Free energy of a spin-3/2 Heisenberg cluster on a 2×3 square grid

Quantum spins a, b, c, d, e, f of size 3/2 have H = ΣJ S·S′ = a·b + b·c + d·e + e·f + 2 (a·d + b·e + c·f). With ħ and Boltzmann's constant 1, bound F = −T ln Z at T = 4.

Bounds are rounded outwards (lower ones down, upper ones up), and the gaps between them come from the printed numbers.

There are 4⁶ = 4096 states. With X = S(S + 1) = 15/4, the means mₙ of Hⁿ over them are m₁ = 0, m₂ = ΣJ²XX′/3 = (4×(15/4)² + 3×4×(15/4)²)/3 = 75 and, with no triangles, m₃ = −ΣJ³XX′/6 = −(4×(15/4)² + 3×8×(15/4)²)/6 = −525/8. Exact integer traces give the next ones as 519795/32, −725625/16, 349143285/64, −1944376245/64.

Adding angular momenta, b·(a + c) ≥ −6, 2 a·d ≥ −15/2, 2 b·e ≥ −15/2, 2 c·f ≥ −15/2 and e·(d + f) ≥ −6, so H ≥ −69/2. Parallel spins give the ceiling 45/2.

Z/4096 is the mean over the spectrum of φ(x) = exp(−(1/4)x), whose derivatives alternate in sign. A Gauss, Radau or Lobatto rule replaces the spectrum by a few weighted nodes with the same first K moments. It fixes none, one or both of those two ends as nodes, and the others are the roots of an orthogonal polynomial. By Hermite's remainder it overestimates Z if it has a node at −69/2, and otherwise underestimates it.
K = 2: Radau gives (100/1687) φ(−69/2) + 0.9407 φ(50/23) ≈ 330.12 + 0.55, so F ≥ −56.476.
   Radau gives (27/31) φ(−10/3) + (4/31) φ(45/2) ≈ 2.004 + 0.0005, so F ≤ −36.052.
K = 3: Lobatto gives 0.02540 φ(−69/2) + 0.8887 φ(−445/374) + 0.08594 φ(45/2) ≈ 141.46 + 1.20 + 0.0003, so F ≥ −53.113.
   Gauss, from the roots of 8x² + 7x − 600, gives 0.47477 φ(−9.1088) + 0.52523 φ(8.2338) ≈ 4.629 + 0.067, so F ≤ −39.457.
K = 4: Radau, from the roots of 115740x² − 416929x − 7553975, gives 0.007791 φ(−69/2) + 0.5878 φ(−6.476) + 0.4044 φ(10.08) ≈ 43.39 + 2.97 + 0.03, so F ≥ −48.620.
   Radau, from the roots of 9620x² + 76009x − 496195, gives 0.300250 φ(−12.1473) + 0.6627 φ(4.246) + 0.03703 φ(45/2) ≈ 6.257 + 0.229 + 0.0001, so F ≤ −40.749.
K = 5: Lobatto, from the roots of x² + 3.582x − 56.72, gives 0.003618 φ(−69/2) + 0.4044 φ(−9.532) + 0.5644 φ(5.950) + 0.02759 φ(45/2) ≈ 20.15 + 4.38 + 0.13 + 0.0001, so F ≥ −46.092.
   Gauss, from the roots of x³ + 2.48235x² − 214.409x − 120.551, gives 0.151374 φ(−15.6723) + 0.6496 φ(−0.5594) + 0.1990 φ(13.75) ≈ 7.615 + 0.747 + 0.006, so F ≤ −41.768.
K = 6: Radau, from the roots of x³ − 3.741986x² − 191.9873x + 285.6910, gives 0.001569171 φ(−69/2) + 0.2345874 φ(−12.88247) + 0.6208452 φ(1.46267) + 0.1429982 φ(15.1618) ≈ 8.7390 + 5.8749 + 0.4307 + 0.0032, so F ≥ −44.116.
   Radau, from the roots of x³ + 12.8368x² − 132.597x − 654.630, gives 0.0845402 φ(−18.1544) + 0.54339 φ(−3.908) + 0.35505 φ(9.226) + 0.017017 φ(45/2) ≈ 7.910 + 1.444 + 0.035 + 6×10⁻⁵, so F ≤ −42.229.

Twenty traces took 18 s. Gaps are relative to −T ln 4096 − F, which is 9.37 at the last row's midpoint, and some odd K are skipped.
K | F ≥ | F ≤ | gap
6 | −44.116 | −42.229 | 20%
7 | −43.213 | −42.472 | 7.9%
8 | −42.831 | −42.576 | 2.7%
9 | −42.694 | −42.615 | 0.84%
10 | −42.654 | −42.630 | 0.26%
12 | −42.6374 | −42.6358 | 0.017%
14 | −42.636314 | −42.636243 | 0.00076%
16 | −42.6362633 | −42.6362606 | 2.9×10⁻⁵%
For the lower bound at K = 6, the bond-by-bond floor −75/2 gives −44.693, and the floor −29.05 from a certified diagonalization gives −43.333.

The susceptibility has χT = tr M²e^(−H/T)/Z, with M = ΣSᶻ. The same rules bound that trace, on the spectrum weighted by M², and it is divided by the opposite bound on Z. The mean of M² over all states is ΣX/3 = 15/2, that of M²H is (2/9)ΣJXX′ = 125/4, and higher powers of H give 5425/8, 53605/8, 10193825/64, 269046125/128. With K = 12:
T | F ≥ | F ≤ | χT ≥ | χT ≤
16 | −135.464 | −135.463 | 5.763 | 5.764
8 | −71.334 | −71.333 | 4.410 | 4.411
4 | −42.638 | −42.635 | 2.607 | 2.610
2 | −32.78 | −32.42 | 0.96 | 1.52
1 | −32.62 | −29.19 | 0.01 | 43.97